Gap between bands −2 and −1 in the continuum model of graphene twisted by 1.1°

Write wave vectors in the basis of two unit moiré reciprocal vectors, the second 60° anticlockwise of the first, so that G has integer entries and K = (1/3, 1/3). In one valley and in meV, layer 1 has 330 σ·p with p = k + G + K, and layer 2 has 330 σ·p with p = k + G − K. Tunnelling from 2 to 1 is T = Σ (100 σ·n) exp(iq·r), over q = (−1/3, −1/3), (2/3, −1/3), (−1/3, 2/3), where n is q's direction turned anticlockwise by 90°. Number the bands in order as …, −1, 1, …, continuing from the bare cones. Bound Δ = min E₋₁(k) − max E₋₂(k).

Bounds, including those on ‖W‖ and |k| below, are rounded outwards (lower ones down, upper ones up). Percentages and bounds on Δ come from the printed numbers.

T has two off-diagonal entries, each 100 times a sum of three phases. So W, which is all of H but the kinetic term, has ‖W‖ ≤ 3×100 = 300.

H has no lowest level, so a truncated matrix A gives no bound by itself. In the window |E| < 180, and for |k| ≤ 0.578, an omitted wave keeps a margin d = 330(|G ± K| − 0.578) − 300 − 180. If every d is positive, the omitted block of H − E has an inverse between ±1/d, even while W is being switched on. So by the Schur complement, with N states kept, bands −2 and −1 lie between levels N/2 − 1 and N/2 of A − R and the same levels of A + R, where R = Σ W|p⟩⟨p|W/d over the omitted states. A bound counts only if it falls inside the window. Where a coarse search puts the edges:

states | least d | E₋₂ at Γ, in A | certified | E₋₁ at Γ, in A | certified
24 | 330(√(7/3) − 0.578) − 480 ≈ −167 | −110.85 | no bound | −15.73 | no bound
48 | 330(√(13/3) − 0.578) − 480 ≈ 16 | −110.60 | not both in the window | −15.63 | not both in the window
108 | 330(√(25/3) − 0.578) − 480 ≈ 282 | −110.635 | [−110.636, −110.635] | −15.678 | [−15.678, −15.677]

In A, E₋₂ is too low with 24 states and too high with 48 states, and E₋₁ is too low with 24 states and too high with 48 states. Threefold rotations leave 1/3 of the zone, a polygon with corners Γ = (0, 0), M′ = (1/2, −1/2), M = (0, 1/2), K′ = (2/3, −1/3) and K = (1/3, 1/3).

k | bare cones | E₋₂ | E₋₁
Γ | −191, −191 | [−110.7, −110.6] | [−15.7, −15.6]
M′ | −95, −95 | [−139.4, −139.2] | [−6.6, −6.5]
K | −191, 0 | [−155.7, −155.6] | [−0.1, 0.1]
K′ | −191, 0 | [−155.7, −155.6] | [−0.1, 0.1]

A is affine in k. On a triangle, the top Ritz value of A + R in the centre's states up to band −2 is convex, and so greatest at a corner. Six triangles give E₋₂ ≤ −86.2:

corners | top Ritz value there
Γ, M, (1/6, 1/6) | −86.2, −123.8, −124.7
Γ, (1/3, −1/6), K | −86.2, −113.2, −128.3
Γ, M′, (1/3, −1/6) | −86.2, −123.8, −124.7
(1/6, 1/6), M, K | −122.1, −130.7, −151.3
(1/3, −1/6), M′, K′ | −122.1, −130.7, −151.3
(1/3, −1/6), K′, K | −118.4, −141.8, −122.5

For E₋₁, add to A − R a large multiple of the projector on the centre's states up to band −2. By its rank, the least eigenvalue is still at most the level that bounds E₋₁. That is concave, and so least at a corner. Six triangles give E₋₁ ≥ −37.8:

corners | least eigenvalue there
Γ, M, (1/6, 1/6) | −37.8, −23.4, −12.6
Γ, (1/3, −1/6), K | −37.8, −22.6, −34.0
Γ, M′, (1/3, −1/6) | −37.8, −23.4, −12.6
(1/6, 1/6), M, K | −16.1, −14.4, −7.3
(1/3, −1/6), M′, K′ | −16.1, −14.4, −7.3
(1/3, −1/6), K′, K | −18.7, −18.0, −34.1

Conversely, E₋₂ ≥ −110.6353 at Γ and E₋₁ ≤ −15.6774 there too, so Δ ≤ 94.9579. The slack is the distance to that, as a share of its size. Now bisect the worst cell repeatedly, each half keeping its parent's bound if that is better.

triangles | max E₋₂ ≤ | min E₋₁ ≥ | Δ ≥ | slack | time
6 + 6 | −86.2 | −37.8 | 48.4 | 49% | 0.1 s
24 + 24 | −109.6 | −19.0 | 90.6 | 4.6% | 0.8 s
100 + 100 | −110.6350 | −15.6797 | 94.9553 | 0.0027% | 3.1 s

So 94.9553 ≤ Δ ≤ 94.9579 meV. Discarding the cells whose bounds rule them out puts the maximum within 0.0091 of Γ and the minimum within 0.0091 of Γ, up to symmetry.